A lower bound worked in full for H₂CNCCH with C2–N at 2.6 Å, (4e, 4o)

The model geometry is planar Cs, with these bond lengths in Å: C1–N 1.26; C2–N 1.30; C2–C3 1.21; C1–H1 1.08; C1–H2 1.09; C3–H3 1.05. Angles: N–C2–C3 180°, C2–C3–H3 180°, C2–N–C1 130°, H1–C1–N 118°, H2–C1–N 125°. Dihedral: C2–N–C1–H1 180°. From there C2–N is set to 2.6 Å, the pieces moving rigidly. H is the Coulomb Hamiltonian of 4 electrons in the 4 natural orbitals of a ¹A′ CASSCF/cc-pVDZ solution, with 12 inner orbitals (11 a′, 1 a″) kept full.

Orbitals (Cs labels; main atomic weights):
1 (a″): π(C2–C3); C3 2p 50%, C2 2p 50%
2 (a′): σ(C2–N); N 2p 44%, C2 2p 32%
3 (a′): σ*(C2–N); N 2p 48%, C2 2p 26%
4 (a″): π*(C2–C3); C2 2p 50%, C3 2p 50%

With E_pq = Σ_σ a†_pσ a_qσ, and leaving out the constant energy of the nuclei and inner orbitals, H = Σ h_pq E_pq + ½ Σ (pq|rs)(E_pq E_rs − δ_qr E_ps). The integrals below, rounded to whole millihartrees (mEh), define this finite model, whose lower bounds say nothing about the continuum. Those not related to them by permutation symmetry are zero.
h₁₁ = −1457, h₂₂ = −1384, h₃₃ = −1289, h₄₄ = −1132, h₁₄ = 150, h₂₃ = 297
(11|11) = 484, (22|22) = 440, (33|33) = 466, (44|44) = 507, (11|22) = 295, (11|33) = 293, (11|44) = 482, (22|33) = 448, (22|44) = 320, (33|44) = 318
(12|12) = 13, (13|13) = 13, (14|14) = 137, (23|23) = 209, (24|24) = 26, (34|34) = 25
(11|14) = −5, (11|23) = −130, (12|13) = −13, (12|24) = −16, (12|34) = 16, (13|24) = 16, (13|34) = −16, (14|22) = −83, (14|23) = 50, (14|33) = −83, (14|44) = −14, (22|23) = −19, (23|33) = 1, (23|44) = −147, (24|34) = −25

Enclose its lowest singlet energy E by a trial state and a certificate short enough to check.

Energy bounds are rounded outwards (lower ones down, upper ones up), and floors on eigenvalues and the certificate's constant are rounded down. Gaps come from the printed energies.

The determinant Φ with occupations |2200⟩ has E₀ = 2h₁₁ + 2h₂₂ + (11|11) + (22|22) + 4(11|22) − 2(12|12) = −3604. These orthogonal functions have its spin:
E₃₂²Φ/2, with coupling to Φ (23|23) = 209, lies −2h₂₂ + 2h₃₃ − (22|22) + (33|33) − 4(11|22) + 4(11|33) + 2(12|12) − 2(13|13) = 208 above it
E₄₁²Φ/2, with coupling to Φ (14|14) = 137, lies −2h₁₁ + 2h₄₄ − (11|11) + (44|44) − 4(11|22) + 4(22|44) + 2(12|12) − 2(24|24) = 747 above it
E₃₁²E₄₂²Φ/4, with coupling to Φ 0
On Φ and these, H − E₀ has the lower triangle [0; 209, 208; 137, 0, 747; 0, 137, 209, 957]. The coefficients 1, −0.62, −0.18, 0.11 give E ≤ −3604 − 219.7055/1.4289 ≤ −3757.75. Full CI, which is numerically exact, gives E ≤ −3763.974, so the correlation energy E₀ − E is 159.974 mEh.

On 4 electrons, H is a sum over pairs of K = (h + h′)/3 + v, where h and h′ act on the pair's two electrons and v is their repulsion. A singlet has on average 3 singlet and 3 triplet pairs. Each costs at least K's lowest eigenvalue for its spin (the D condition). The normalized pair 11 has 2×(−1457)/3 + 484 = −487.3, and 12 has (−1457 − 1384)/3 + 295 ± 13. Here are K's blocks, as rounded lower triangles, each with a floor on its eigenvalues that was proved by exact elimination.
Singlet 11, 14, 22, 23, 33, 44: [−487.3; 63.6, −244.0; 13.0, −22.6, −482.7; −18.4, 32.0, 113.1, −234.0; 13.0, −22.6, 209.0, 141.4, −393.3; 137.0, 50.9, 26.0, −35.4, 25.0, −247.7] ≥ −651.9
Singlet 12, 13, 24, 34: [−639.0; −44.0, −609.3; −49.0, 66.0, −492.7; 66.0, −49.0, −73.0, −464.0] ≥ −674.9
Triplet 12, 13, 24, 34: [−665.0; −18.0, −635.3; 17.0, −34.0, −544.7; −34.0, 17.0, −23.0, −514.0] ≥ −677.3
Triplet 14: −518.0
Triplet 23: −652.0
So E ≥ −3×674.9 − 3×677.3 = −4056.6, a gap of 183% of the correlation energy.

Holes give the Q condition. The full shell has the Fock elements F₁₁ = −1457 + 484 + 2×295 − 13 + 2×293 − 13 + 2×482 − 137 = 1004, F₂₂ = −1384 + 440 + 2×295 − 13 + 2×448 − 209 + 2×320 − 26 = 934, F₃₃ = −1289 + 466 + 2×293 − 13 + 2×448 − 209 + 2×318 − 25 = 1048, F₄₄ = −1132 + 507 + 2×482 − 137 + 2×320 − 26 + 2×318 − 25 = 1427, F₁₄ = −169 and F₂₃ = −237, and the energy tr(h + F) = −849. Its 4 holes have −F for h and the same repulsion, and form 3 singlet and 3 triplet pairs.
Singlet 11, 14, 22, 23, 33, 44: [−185.3; 72.6, −191.3; 13.0, −22.6, −182.7; −18.4, 32.0, 84.9, −3.7; 13.0, −22.6, 209.0, 113.1, −232.7; 137.0, 59.9, 26.0, −35.4, 25.0, −444.3] ≥ −510.6
Singlet 12, 13, 24, 34: [−338.0; −64.0, −378.0; −42.7, 66.0, −441.0; 66.0, −42.7, −93.0, −482.0] ≥ −561.0
Triplet 12, 13, 24, 34: [−364.0; −38.0, −404.0; 10.7, −34.0, −493.0; −34.0, 10.7, −43.0, −532.0] ≥ −563.6
Triplet 14: at least −465.4
Triplet 23: at least −421.7
So E ≥ −849 − 3×561.0 − 3×563.6 = −4222.8, a gap of 287%.

Subtracting squares first does better. Let γ_pq = ⟨E_pq⟩ and Γ_pq,rs = Σ_στ ⟨a†_pσ a†_qτ a_sτ a_rσ⟩ = Γ_qp,sr = Γ_rs,pq in a real state, so that ⟨H⟩ = Σ h_pq γ_pq + ½ Σ (pr|qs) Γ_pq,rs. ‖B‖² is ⟨B†B⟩ summed over any spin components, and P†_pq = a†_p↑a†_q↓ + a†_q↑a†_p↓ (one term if p = q).
s₁ = ‖P†₁₁ + P†₂₂ + 0.67P†₃₃ + 0.23P†₄₄‖² = 2.5018 − γ₁₁ − γ₂₂ − 0.4489γ₃₃ − 0.0529γ₄₄ + 0.5Γ₁₁,₁₁ + 0.5Γ₂₂,₂₂ + 0.22445Γ₃₃,₃₃ + 0.02645Γ₄₄,₄₄ + Γ₁₁,₂₂ + 0.67Γ₁₁,₃₃ + 0.23Γ₁₁,₄₄ + 0.67Γ₂₂,₃₃ + 0.23Γ₂₂,₄₄ + 0.1541Γ₃₃,₄₄
s₂ = ‖P†₂₃ + 0.65P†₂₂ + 0.36P†₃₃‖² = 2.5521 − 1.4225γ₂₂ − 1.1296γ₃₃ − 2.02γ₂₃ + 0.21125Γ₂₂,₂₂ + Γ₂₃,₂₃ + Γ₂₃,₃₂ + 0.0648Γ₃₃,₃₃ + 1.3Γ₂₂,₂₃ + 0.234Γ₂₂,₃₃ + 0.72Γ₂₃,₃₃
s₃ = ‖P†₁₁ − 0.78P†₂₂ − 0.39P†₃₃ + 0.17P†₄₄‖² = 1.7894 − γ₁₁ − 0.6084γ₂₂ − 0.1521γ₃₃ − 0.0289γ₄₄ + 0.5Γ₁₁,₁₁ + 0.3042Γ₂₂,₂₂ + 0.07605Γ₃₃,₃₃ + 0.01445Γ₄₄,₄₄ − 0.78Γ₁₁,₂₂ − 0.39Γ₁₁,₃₃ + 0.17Γ₁₁,₄₄ + 0.3042Γ₂₂,₃₃ − 0.1326Γ₂₂,₄₄ − 0.0663Γ₃₃,₄₄
s₄ = ‖E₁₄ + 0.39E₂₃ + 0.33E₃₂ + 0.21E₄₁‖² = 0.0441γ₁₁ + 0.1089γ₂₂ + 0.1521γ₃₃ + γ₄₄ + 1.0441Γ₁₄,₄₁ + 0.261Γ₂₃,₃₂ + 0.42Γ₁₁,₄₄ + 0.8238Γ₁₂,₄₃ + 0.9186Γ₁₃,₄₂ + 0.2574Γ₂₂,₃₃
s₅ = ‖P†₁₁ + 0.44P†₁₄ + 0.19P†₄₄‖² = 1.4233 − 1.1936γ₁₁ − 0.2297γ₄₄ − 1.0472γ₁₄ + 0.5Γ₁₁,₁₁ + 0.1936Γ₁₄,₁₄ + 0.1936Γ₁₄,₄₁ + 0.01805Γ₄₄,₄₄ + 0.88Γ₁₁,₁₄ + 0.19Γ₁₁,₄₄ + 0.1672Γ₁₄,₄₄
s₆ = ‖P†₁₂ − 0.9P†₁₃ − 0.41P†₂₄ + 0.31P†₃₄‖² = 4.1484 − 1.81γ₁₁ − 1.1681γ₂₂ − 0.9061γ₃₃ − 0.2642γ₄₄ + 1.378γ₁₄ + 2.0542γ₂₃ + Γ₁₂,₁₂ + Γ₁₂,₂₁ + 0.81Γ₁₃,₁₃ + 0.81Γ₁₃,₃₁ + 0.1681Γ₂₄,₂₄ + 0.1681Γ₂₄,₄₂ + 0.0961Γ₃₄,₃₄ + 0.0961Γ₃₄,₄₃ − 1.8Γ₁₂,₁₃ − 0.82Γ₁₂,₂₄ − 1.8Γ₁₂,₃₁ + 0.62Γ₁₂,₃₄ − 0.82Γ₁₂,₄₂ + 0.62Γ₁₂,₄₃ + 0.738Γ₁₃,₂₄ − 0.558Γ₁₃,₃₄ + 0.738Γ₁₃,₄₂ − 0.558Γ₁₃,₄₃ − 0.2542Γ₂₄,₃₄ − 0.2542Γ₂₄,₄₃
s₇ = ‖E₂₃ − 0.55E₁₄ + 0.52E₃₂ − 0.05E₄₁‖² = 0.0025γ₁₁ + 0.2704γ₂₂ + γ₃₃ + 0.3025γ₄₄ + 0.305Γ₁₄,₄₁ + 1.2704Γ₂₃,₃₂ + 0.055Γ₁₁,₄₄ − 0.672Γ₁₂,₄₃ − 1.152Γ₁₃,₄₂ + 1.04Γ₂₂,₃₃
s₈ = ‖P†₁₃ + 0.82P†₁₂ − 0.11P†₂₄ + 0.1P†₃₄‖² = 3.389 − 1.6724γ₁₁ − 0.6845γ₂₂ − 1.01γ₃₃ − 0.0221γ₄₄ − 0.0196γ₁₄ − 1.618γ₂₃ + 0.6724Γ₁₂,₁₂ + 0.6724Γ₁₂,₂₁ + Γ₁₃,₁₃ + Γ₁₃,₃₁ + 0.0121Γ₂₄,₂₄ + 0.0121Γ₂₄,₄₂ + 0.01Γ₃₄,₃₄ + 0.01Γ₃₄,₄₃ + 1.64Γ₁₂,₁₃ − 0.1804Γ₁₂,₂₄ + 1.64Γ₁₂,₃₁ + 0.164Γ₁₂,₃₄ − 0.1804Γ₁₂,₄₂ + 0.164Γ₁₂,₄₃ − 0.22Γ₁₃,₂₄ + 0.2Γ₁₃,₃₄ − 0.22Γ₁₃,₄₂ + 0.2Γ₁₃,₄₃ − 0.022Γ₂₄,₃₄ − 0.022Γ₂₄,₄₃

In ⟨H⟩ − 49.8s₁ − 64.9s₂ − 48.3s₃ − 99s₄ − 120.2s₅ − 16s₆ − 19s₇ − 6s₈, these coefficients change:
constant: −2.5018×49.8 − 2.5521×64.9 − 1.7894×48.3 − 1.4233×120.2 − 4.1484×16 − 3.389×6 ≥ −634.44
γ₁₁: −1457 + 49.8 + 48.3 − 0.0441×99 + 1.1936×120.2 + 1.81×16 − 0.0025×19 + 1.6724×6 ≈ −1180.85
γ₂₂: −1384 + 49.8 + 1.4225×64.9 + 0.6084×48.3 − 0.1089×99 + 1.1681×16 − 0.2704×19 + 0.6845×6 ≈ −1205.62
γ₃₃: −1289 + 0.4489×49.8 + 1.1296×64.9 + 0.1521×48.3 − 0.1521×99 + 0.9061×16 − 19 + 1.01×6 ≈ −1199.49
γ₄₄: −1132 + 0.0529×49.8 + 0.0289×48.3 − 99 + 0.2297×120.2 + 0.2642×16 − 0.3025×19 + 0.0221×6 ≈ −1200.75
γ₁₄: 300 + 1.0472×120.2 − 1.378×16 + 0.0196×6 ≈ 403.94
γ₂₃: 594 + 2.02×64.9 − 2.0542×16 + 1.618×6 ≈ 701.94
Γ₁₁,₁₁: 242 − 0.5×49.8 − 0.5×48.3 − 0.5×120.2 = 132.85
Γ₁₂,₁₂: 295 − 16 − 0.6724×6 ≈ 274.97
Γ₁₂,₂₁: 13 − 16 − 0.6724×6 ≈ −7.03
Γ₁₃,₁₃: 293 − 0.81×16 − 6 = 274.04
Γ₁₃,₃₁: 13 − 0.81×16 − 6 = −5.96
Γ₁₄,₁₄: 482 − 0.1936×120.2 ≈ 458.73
Γ₁₄,₄₁: 137 − 1.0441×99 − 0.1936×120.2 − 0.305×19 ≈ 4.57
Γ₂₂,₂₂: 220 − 0.5×49.8 − 0.21125×64.9 − 0.3042×48.3 ≈ 166.7
Γ₂₃,₂₃: 448 − 64.9 = 383.1
Γ₂₃,₃₂: 209 − 64.9 − 0.261×99 − 1.2704×19 ≈ 94.12
Γ₂₄,₂₄: 320 − 0.1681×16 − 0.0121×6 ≈ 317.24
Γ₂₄,₄₂: 26 − 0.1681×16 − 0.0121×6 ≈ 23.24
Γ₃₃,₃₃: 233 − 0.22445×49.8 − 0.0648×64.9 − 0.07605×48.3 ≈ 213.94
Γ₃₄,₃₄: 318 − 0.0961×16 − 0.01×6 ≈ 316.4
Γ₃₄,₄₃: 25 − 0.0961×16 − 0.01×6 ≈ 23.4
Γ₄₄,₄₄: 253.5 − 0.02645×49.8 − 0.01445×48.3 − 0.01805×120.2 ≈ 249.32
Γ₁₁,₁₄: −10 − 0.88×120.2 ≈ −115.78
Γ₁₁,₂₂: 13 − 49.8 + 0.78×48.3 ≈ 0.87
Γ₁₁,₃₃: 13 − 0.67×49.8 + 0.39×48.3 ≈ −1.53
Γ₁₁,₄₄: 137 − 0.23×49.8 − 0.17×48.3 − 0.42×99 − 0.19×120.2 − 0.055×19 ≈ 51.87
Γ₁₂,₁₃: −260 + 1.8×16 − 1.64×6 = −241.04
Γ₁₂,₂₄: −32 + 0.82×16 + 0.1804×6 ≈ −17.8
Γ₁₂,₃₁: −26 + 1.8×16 − 1.64×6 = −7.04
Γ₁₂,₃₄: 32 − 0.62×16 − 0.164×6 ≈ 21.1
Γ₁₂,₄₂: −166 + 0.82×16 + 0.1804×6 ≈ −151.8
Γ₁₂,₄₃: 100 − 0.8238×99 − 0.62×16 + 0.672×19 − 0.164×6 ≈ 20.31
Γ₁₃,₂₄: 32 − 0.738×16 + 0.22×6 ≈ 21.51
Γ₁₃,₃₄: −32 + 0.558×16 − 0.2×6 ≈ −24.27
Γ₁₃,₄₂: 100 − 0.9186×99 − 0.738×16 + 1.152×19 + 0.22×6 ≈ 20.46
Γ₁₃,₄₃: −166 + 0.558×16 − 0.2×6 ≈ −158.27
Γ₁₄,₄₄: −28 − 0.1672×120.2 ≈ −48.1
Γ₂₂,₂₃: −38 − 1.3×64.9 = −122.37
Γ₂₂,₃₃: 209 − 0.67×49.8 − 0.234×64.9 − 0.3042×48.3 − 0.2574×99 − 1.04×19 ≈ 100.51
Γ₂₂,₄₄: 26 − 0.23×49.8 + 0.1326×48.3 ≈ 20.95
Γ₂₃,₃₃: 2 − 0.72×64.9 ≈ −44.73
Γ₂₄,₃₄: −294 + 0.2542×16 + 0.022×6 ≈ −289.8
Γ₂₄,₄₃: −50 + 0.2542×16 + 0.022×6 ≈ −45.8
Γ₃₃,₄₄: 25 − 0.1541×49.8 + 0.0663×48.3 ≈ 20.53
Sharing each, unrounded, among its equal moments gives new integrals, and a new K.
Singlet 11, 14, 22, 23, 33, 44: [−521.53; 13.34, −330.57; 0.87, −22.63, −470.35; −18.38, 32.00, 78.92, −324.48; −1.53, −22.63, 100.51, 133.82, −371.77; 51.87, 61.20, 20.95, −35.36, 20.53, −301.87] ≥ −533.74
Singlet 12, 13, 24, 34: [−527.56; −7.05, −525.37; −17.47, 20.99, −461.65; 20.70, −23.95, −50.81, −460.27] ≥ −533.77
Triplet 12, 13, 24, 34: [−513.49; −0.01, −513.45; −0.32, 0.53, −508.12; 0.39, −0.32, −5.01, −507.08] ≥ −513.53
Triplet 14: at least −339.71
Triplet 23: at least −512.73
So E ≥ −634.44 − 3×533.77 − 3×513.53 = −3776.34, a gap of 7.7%, and with the short trial state −3776.34 ≤ E ≤ −3757.75.

What each square buys, with the weights optimized afresh each time:
square | E ≥ with those up to it | E ≥ with all but it
s₁ | −3978 | −3826.9
s₂ | −3934.3 | −3899.7
s₃ | −3897.7 | −3820.7
s₄ | −3827.4 | −3881.2
s₅ | −3813.8 | −3821.6
s₆ | −3795.2 | −3795.6
s₇ | −3781.9 | −3793.2
s₈ | −3776.1 | −3781.9

A semidefinite program over all squares of aa, a†a† and a†a (DQG) certifies −3767.87 (a gap of 2.4%, in 0.05 s). Adding T1 and T2′, the sums of two squares of cubic operators whose three-electron terms cancel, gives −3763.988 (a gap of 0.0088%, in 0.1 s).